Contact forces on a line: energy bounds for AAAABBB with masses 1 : 2

Particles on a continuous line, at zero total momentum, have H = Σpᵢ²/2mᵢ − Σgᵢⱼ δ(xᵢ − xⱼ), with ħ = 1, masses m_A = 1 and m_B = 2, and couplings g_AA = 0, g_AB = 2 and g_BB = 1. Like particles are bosons. Bound the bottom E of the spectrum of AAAABBB, and test its stability.

Bounds given as decimals are rounded outwards (lower ones down, upper ones up), and decimal values of ε down. Percentages come from the printed numbers.

Pairs. If the kinetic energy is shared out as Σaᵢⱼpᵢⱼ², with pᵢⱼ conjugate to xᵢ − xⱼ, each attractive pair contributes at least −g²/4a. With μ the reduced mass, the naive a = 1/(12μ) drops the pairs' overall motion, and Hall and Post's a = (mᵢ + mⱼ)/(2μΣm) does not. Their optimized version also mixes spectators' momenta into each pᵢⱼ (particles are numbered alphabetically). Percentages are gaps to the best upper bound, relative to its size.
The attractive pairs AB and BB get a = (1/8, 1/12) and E ≥ 12 × (−8) + 3 × (−3) = −105 (205%), or a = (9/40, 1/5) and E ≥ 12 × (−40/9) + 3 × (−5/4) = −685/12 (66%). With p₁₅ = (p₁ − p₅)/2 − (30/137)(p₂ + p₃ + p₄) − (43/274)(p₆ + p₇) and p₅₆ = (p₅ − p₆)/2, the shares can be a = (0.32239, 0.13096), rounded down, and E ≥ −42.95 (25%).

Orderings. Cut space into the orderings of the particles, and split each contact's g into shares y and y′ for the two orderings that meet there. In one ordering, give the particles numbers u that step up by y from left to right. Completing the squares |∂ᵢΨ + 2mᵢuᵢΨ|², with Σmu shifted to 0, absorbs those shares and leaves the energy ε = −2[Σmu² − (Σmu)²/Σm], so E ≥ min ε. One choice is y = g/2. Another is Barta's, 2mᵢuᵢ = −∂ᵢ ln ψ for ψ = exp(−Σκᵢⱼ|xᵢ − xⱼ|) with κ = μg, and then ε is ψ's local energy. Mirror images are counted together.
Here κ = 0 (AA), 4/3 (AB) and 1 (BB).
ordering | ε for y = g/2 | 2mu from ψ | its ε
AAAABBB | −64/5 | −4, −4, −4, −4, 10/3, 16/3, 22/3 | −166/3
AAABABB | −196/5 | −4, −4, −4, 2/3, −4/3, 16/3, 22/3 | −410/9
AAABBAB | −649/20 | −4, −4, −4, 2/3, 8/3, 4/3, 22/3 | −362/9
AAABBBA | −91/5 | −4, −4, −4, 2/3, 8/3, 14/3, 4 | −118/3
AABAABB | −164/5 | −4, −4, −2, −4/3, −4/3, 16/3, 22/3 | −118/3
AABABAB | −324/5 | −4, −4, −2, −4/3, 8/3, 4/3, 22/3 | −34
AABABBA | −901/20 | −4, −4, −2, −4/3, 8/3, 14/3, 4 | −298/9
AABBAAB | −146/5 | −4, −4, −2, 0, 4/3, 4/3, 22/3 | −290/9
AABBABA | −214/5 | −4, −4, −2, 0, 4/3, 14/3, 4 | −94/3
AABBBAA | −20 | −4, −4, −2, 0, 2, 4, 4 | −34
ABAAABB | −124/5 | −4, −14/3, −4/3, −4/3, −4/3, 16/3, 22/3 | −110/3
ABAABAB | −264/5 | −4, −14/3, −4/3, −4/3, 8/3, 4/3, 22/3 | −94/3
ABAABBA | −701/20 | −4, −14/3, −4/3, −4/3, 8/3, 14/3, 4 | −274/9
ABABAAB | −276/5 | −4, −14/3, −4/3, 0, 4/3, 4/3, 22/3 | −266/9
ABABABA | −72 | −4, −14/3, −4/3, 0, 4/3, 14/3, 4 | −86/3
ABBAAAB | −469/20 | −4, −14/3, −8/3, 4/3, 4/3, 4/3, 22/3 | −94/3
BAAAABB | −76/5 | −22/3, −4/3, −4/3, −4/3, −4/3, 16/3, 22/3 | −338/9
BAAABAB | −196/5 | −22/3, −4/3, −4/3, −4/3, 8/3, 4/3, 22/3 | −290/9
BAABAAB | −40 | −22/3, −4/3, −4/3, 0, 4/3, 4/3, 22/3 | −274/9
Halving is limited by ABABABA, where u = (0, 1, 2, 3, 4, 5, 6) and E ≥ −2[126 − 30²/10] = −72 (109%). Barta's choice is limited by AAAABBB, and gives E ≥ −166/3 (61%).

Best shares. Maximizing min ε, with y + y′ ≥ g at each contact, is a convex problem, whose solution is rounded here. The last column compares its multipliers with the orderings' probabilities in the best one-term trial state, each rounded so that they add up to 1.
ordering | y | ε | probability
AAAABBB | 0, 0, 0, 2.107, 0.5, 0.5 | −34.63 | 0.040 / 0.029
AAABABB | 0, 0, 1.566, −0.107, 1.431, 0.5 | −34.62 | 0.046 / 0.037
AAABBAB | 0, 0, 1.694, 0.5, 0.569, 0.817 | −34.62 | 0.057 / 0.049
AAABBBA | 0, 0, 1.83, 0.5, 0.5, 1.183 | −34.61 | 0.093 / 0.088
AABAABB | 0, 1.092, 0.434, 0, 1.561, 0.5 | −34.60 | 0.045 / 0.041
AABABAB | 0, 1.183, 0.306, 0.971, 0.439, 0.908 | −34.62 | 0.056 / 0.054
AABABBA | 0, 1.289, 0.17, 1.147, 0.5, 1.092 | −34.61 | 0.095 / 0.097
AABBAAB | 0, 1.302, 0.5, 1.029, 0, 1.026 | −34.63 | 0.059 / 0.060
AABBABA | 0, 1.41, 0.5, 0.853, 0.481, 0.974 | −34.62 | 0.101 / 0.106
AABBBAA | 0, 1.519, 0.5, 0.5, 1.519, 0 | −34.62 | 0.058 / 0.061
ABAAABB | 0.665, 0.908, 0, 0, 1.673, 0.5 | −34.63 | 0.036 / 0.036
ABAABAB | 0.727, 0.817, 0, 1.118, 0.327, 0.993 | −34.61 | 0.045 / 0.048
ABAABBA | 0.81, 0.711, 0, 1.293, 0.5, 1.007 | −34.61 | 0.078 / 0.085
ABABAAB | 0.808, 0.698, 0.571, 0.882, 0, 1.107 | −34.60 | 0.048 / 0.052
ABABABA | 0.893, 0.59, 0.707, 0.707, 0.59, 0.893 | −34.65 | 0.043 / 0.047
ABBAAAB | 0.921, 0.5, 1.429, 0, 0, 1.19 | −34.64 | 0.044 / 0.048
BAAAABB | 1.335, 0, 0, 0, 1.778, 0.5 | −34.61 | 0.019 / 0.020
BAAABAB | 1.273, 0, 0, 1.251, 0.222, 1.079 | −34.60 | 0.024 / 0.027
BAABAAB | 1.192, 0, 0.749, 0.749, 0, 1.192 | −34.63 | 0.013 / 0.015
So E ≥ −34.65, and with six decimals in y, E ≥ −34.62 (0.58%, 0.2 s).

Upper bounds. The state exp(−Σ c × gap between neighbours) is continuous if each rate c depends only on the two groups that the gap separates, and an ordering then has weight Π1/c, as does its mirror image.
Barta's ψ has c = 4 (A|AAABBB), 22/3 (B|AAAABB), 8 (AA|AABBB), 26/3 (AB|AAABB), 38/3 (BB|AAAAB), 12 (AAA|ABBB), 10 (AAB|AABB), 34/3 (ABB|AAAB) and 16 (BBB|AAAA), and the weighted mean of its ε gives E ≤ −34.17. Rates (4.1, 7.3, 7.9, 9, 12, 11, 10, 11, 14) give −34.26, and a sum of six such terms gives −34.42 (12 s).

Result. The same method bounds the fragments, whose energies are the break-up thresholds. For the whole cluster, −34.62 ≤ E ≤ −34.42. The thresholds obey E(AAABBB) ≥ −25.64, E(AAAABB) ≥ −17.34, E(AABBB) + E(AA) ≥ −17.09 and E(AAABB) + E(AB) ≥ −14.08, and the rest are no lower than the last, so AAAABBB is stable by at least 8.7.